Beyond T2 with three-electron density matrices: HBF⁺ with B–F at 1.5 Å, (8e, 8o)

The model geometry is linear, with these bond lengths in Å: B–F 1.21; B–H 1.19. From there B–F is set to 1.5 Å, the pieces moving rigidly. H is the Coulomb Hamiltonian of 8 electrons in the 8 natural orbitals of a ¹A₁ CASSCF/cc-pVDZ solution, with 3 inner orbitals (3 a₁) kept full. This finite model is defined by its integrals in double precision, and its lower bounds say nothing about the continuum.

Orbitals (C2v labels; main atomic weights; outer means beyond the valence shells):
1 (a₁): σ(B–H); B 2s 41%, H 1s 39%
2 (b₁), 3 (b₂): F 2pπ
4 (a₁): σ(B–F); F 2p 72%, B 2p 20%
5 (a₁): σ*(B–F); B 2s 36%, B 2p 21%, F 2p 18%, non-valence 16%
6 (b₁), 7 (b₂): partly outer F pπ
8 (a₁): σ*(B–H); H 1s 51%, B 2p 25%

The determinant Φ with occupations |22220000⟩ lies at −124.3356 hartree. E is H's lowest singlet eigenvalue, in millihartree (mEh) from there, and −E will be called the correlation energy. How much of the gap that the two-electron conditions leave do the four three-electron conditions close, and which of them matter?

Energy bounds are rounded outwards (lower ones down, upper ones up). The gaps and percentages that follow come from the printed numbers, except the last sentence's shares, which are rounded to add up to 100%.

⟨H⟩ is linear in the one- and two-electron density matrices (the moments), so its minimum under conditions that every state obeys is a lower bound, here certified in interval arithmetic. The minimizing moments are called the optimum. With annihilators a, occupations n = a†a and their total N, ⟨B†B⟩ ≥ 0 for any linear combination B of monomials aa (D), a†a† (Q) or a†a (G). For aaa (T1) or a†aa (T2), the three-electron terms cancel in ⟨B†B + BB†⟩ ≥ 0. The moments are spin-invariant, and obey the sum rules ⟨X(N − 8)⟩ = ⟨XS_z⟩ = 0 for X = 1 or a†a.

Full CI (492 ¹A₁ functions) gives a state Ψ with the leading weights |22220000⟩ 0.949, |21211100⟩ 0.0078, |22111010⟩ 0.0078, |22202000⟩ 0.0075, |21120110⟩ 0.0068, |02220002⟩ 0.0043. Ψ proves E ≤ −136.0579 and is numerically exact, so a lower bound's gap to that is its own slack. With two-electron moments alone:
conditions | E ≥ | gap | gap over −E | seconds
DQG | −141.55 | 5.4921 | 4.0% | 0.4
DQG+T1 | −138.99 | 2.9321 | 2.2% | 0.8
DQG+T1+T2 | −136.528 | 0.4701 | 0.35% | 4.7

T1 and T2 each ask only that a sum of two squares be positive. With three-electron moments as further unknowns, each square can be held positive alone: ⟨B†B⟩ ≥ 0 for B of type aaa (D3) and a†a†a† (Q3), which add up to T1, and a†aa (E3) and a†a†a (F3), which add up to T2. The sum rules, now also with X = a†a†aa, tie the 56 electron triples to the 28 pairs. The unknowns grow from 352 to 4,488, and the new conditions are matrices of these sizes, by spatial symmetry.
operators | a₁ | a₂ | b₁ | b₂
D3, Q3, spin 1/2 | 52 | 32 | 42 | 42
D3, Q3, spin 3/2 | 12 | 16 | 14 | 14
E3, F3, spin 1/2 | 160 | 96 | 128 | 128
E3, F3, spin 3/2 | 64 | 48 | 56 | 56

Each line below adds some of them to DQG+T1+T2. An eigenvalue is the least value of a condition's mean square over B with coefficients of norm 1, and the last column has those below −10⁻⁵ of the conditions left out, at the optimum found. That optimum is uncertified. Its three-electron moments do not enter ⟨H⟩ and need not be unique, so one violated inequality can sometimes be mended at no cost, even where the whole condition cannot.
added | E ≥ | gap over −E | share of the DQG+T1+T2 gap closed | seconds | eigenvalues
D3 and Q3 | −136.528 | 0.35% | 0% | 100 | E3 −0.0044, F3 −0.0046
E3 | −136.1143 | 0.041% | 88% | 113 | Q3 −0.00038, F3 −0.00063
F3 | −136.1189 | 0.045% | 87% | 97 | D3 −0.00014, Q3 −0.00001, E3 −0.00024
E3 and F3 | −136.0765 | 0.014% | 96% | 98 | –
all four | −136.0761 | 0.013% | 96% | 104 | –

With D3 and Q3, the optimum violates F3, for example on orbitals 1 [σ(B–H)], 4 [σ(B–F)], 5 [σ*(B–F)] and 8 [σ*(B–H)]. Take B₁ = a†₄↑a†₈↑a₁↓, B₂ = a†₁↑a†₅↑a₄↓, B₃ = a†₁↑a†₈↑a₄↓ and B₄ = a†₁↑a†₄↑a₈↓.
rounded mean of | Ψ | optimum
B₁†B₁ = n₁↓(1−n₄↑)(1−n₈↑) = n₁↓ − n₁↓n₄↑ − n₁↓n₈↑ + n₁↓n₄↑n₈↑ | 0.016664 | 0.016834
B₂†B₂ = (1−n₁↑)n₄↓(1−n₅↑) | 0.005818 | 0.005821
B₃†B₃ = (1−n₁↑)n₄↓(1−n₈↑) | 0.002139 | 0.002138
B₄†B₄ = (1−n₁↑)(1−n₄↑)n₈↓ | 0.000127 | 0.000124
B₁†B₂ = a†₁↓a₈↑a₄↑a†₁↑a†₅↑a₄↓ = a†₁↑a†₁↓a†₅↑a₈↑a₄↓a₄↑ | 0.002037 | 0.002067
B₁†B₃ = −(1−n₈↑)a†₁↑a†₁↓a₄↓a₄↑ | −0.001664 | −0.001687
B₁†B₄ = (1−n₄↑)a†₁↑a†₁↓a₈↓a₈↑ | −0.001385 | −0.001382
B₂†B₃ = −(1−n₁↑)n₄↓a†₈↑a₅↑ | −0.003312 | −0.003329
B₂†B₄ = −(1−n₁↑)a†₄↑a†₄↓a₈↓a₅↑ | −0.000291 | −0.000252
B₃†B₄ = −(1−n₁↑)a†₄↑a†₄↓a₈↓a₈↑ | 0.000233 | 0.000265
For B = B₁ − 2B₂ − 4B₃ + 12B₄, the last column gives ⟨B†B⟩ = 0.016834 + 4×0.005821 + 16×0.002138 + 144×0.000124 − 4×0.002067 + 8×0.001687 − 24×0.001382 − 16×0.003329 + 48×0.000252 − 96×0.000265 = −0.002366, against 0.002980 in Ψ. T2 lets this pass, because the optimum's ⟨BB†⟩ is about 138, which makes up for it. Imposing this 4×4 block alone gains next to nothing.

With E3, the optimum violates F3, for example on orbitals 1 [σ(B–H)], 2, 3 [F 2pπ] and 6, 7 [partly outer F pπ]. Take B₁ = a†₆↑a†₇↑a₁↓, B₂ = a†₂↑a†₃↑a₁↓ and B₃ = a†₁↑a†₃↑a₂↓.
rounded mean of | Ψ | optimum
B₁†B₁ = n₁↓(1−n₆↑)(1−n₇↑) = n₁↓ − n₁↓n₆↑ − n₁↓n₇↑ + n₁↓n₆↑n₇↑ | 0.967780 | 0.967718
B₂†B₂ = n₁↓(1−n₂↑)(1−n₃↑) | 0.001630 | 0.001628
B₃†B₃ = (1−n₁↑)n₂↓(1−n₃↑) | 0.000093 | 0.000075
B₁†B₂ = n₁↓a†₂↑a†₃↑a₇↑a₆↑ | 0.036292 | 0.036312
B₁†B₃ = a†₁↓a₇↑a₆↑a†₁↑a†₃↑a₂↓ = −a†₁↑a†₁↓a†₃↑a₇↑a₆↑a₂↓ | −0.000022 | 0.000004
B₂†B₃ = −(1−n₃↑)a†₁↑a†₁↓a₂↓a₂↑ | −0.000003 | −0.000191
For B = B₁ − 22B₂ − 35B₃, the last column gives ⟨B†B⟩ = 0.967718 + 484×0.001628 + 1225×0.000075 − 44×0.036312 − 70×0.000004 − 1540×0.000191 = −0.044603, against 0.270697 in Ψ. T2 lets this pass, because the optimum's ⟨BB†⟩ is about 16, which makes up for it. Imposing this 3×3 block alone gains next to nothing.

The optima can be compared with Ψ. In this selection, n with no arrow counts both spins, and S is an orbital's spin.
rounded mean of | Ψ | all four | DQG+T1+T2 | DQG
n₁ | 1.982 | 1.982 | 1.982 | 1.981
n₂, n₃ | 1.974 | 1.974 | 1.974 | 1.971
n₄ | 1.963 | 1.963 | 1.963 | 1.961
n₅ | 0.039 | 0.039 | 0.040 | 0.044
n₆, n₇ | 0.025 | 0.026 | 0.026 | 0.028
n₈ | 0.015 | 0.015 | 0.015 | 0.016
a†₅↑a†₅↓a₄↓a₄↑ | −0.088 | −0.088 | −0.088 | −0.093
a†₈↑a†₈↓a₁↓a₁↑ | −0.067 | −0.067 | −0.067 | −0.072
a†₆↑a†₆↓a₂↓a₂↑ | −0.065 | −0.065 | −0.066 | −0.068
S₂·S₆ | −0.011 | −0.011 | −0.011 | −0.011
S₄·S₅ | −0.011 | −0.011 | −0.011 | −0.011

So −136.0761 ≤ E ≤ −136.0579. The three-electron conditions divide the gap by about 0.4701/0.0182 = 26, for 22 times the run time. What is left is the sum of the certificate's squares in Ψ. In the one found, before rounding, E3 holds 60%, F3 holds 36% and Q3 holds 4%.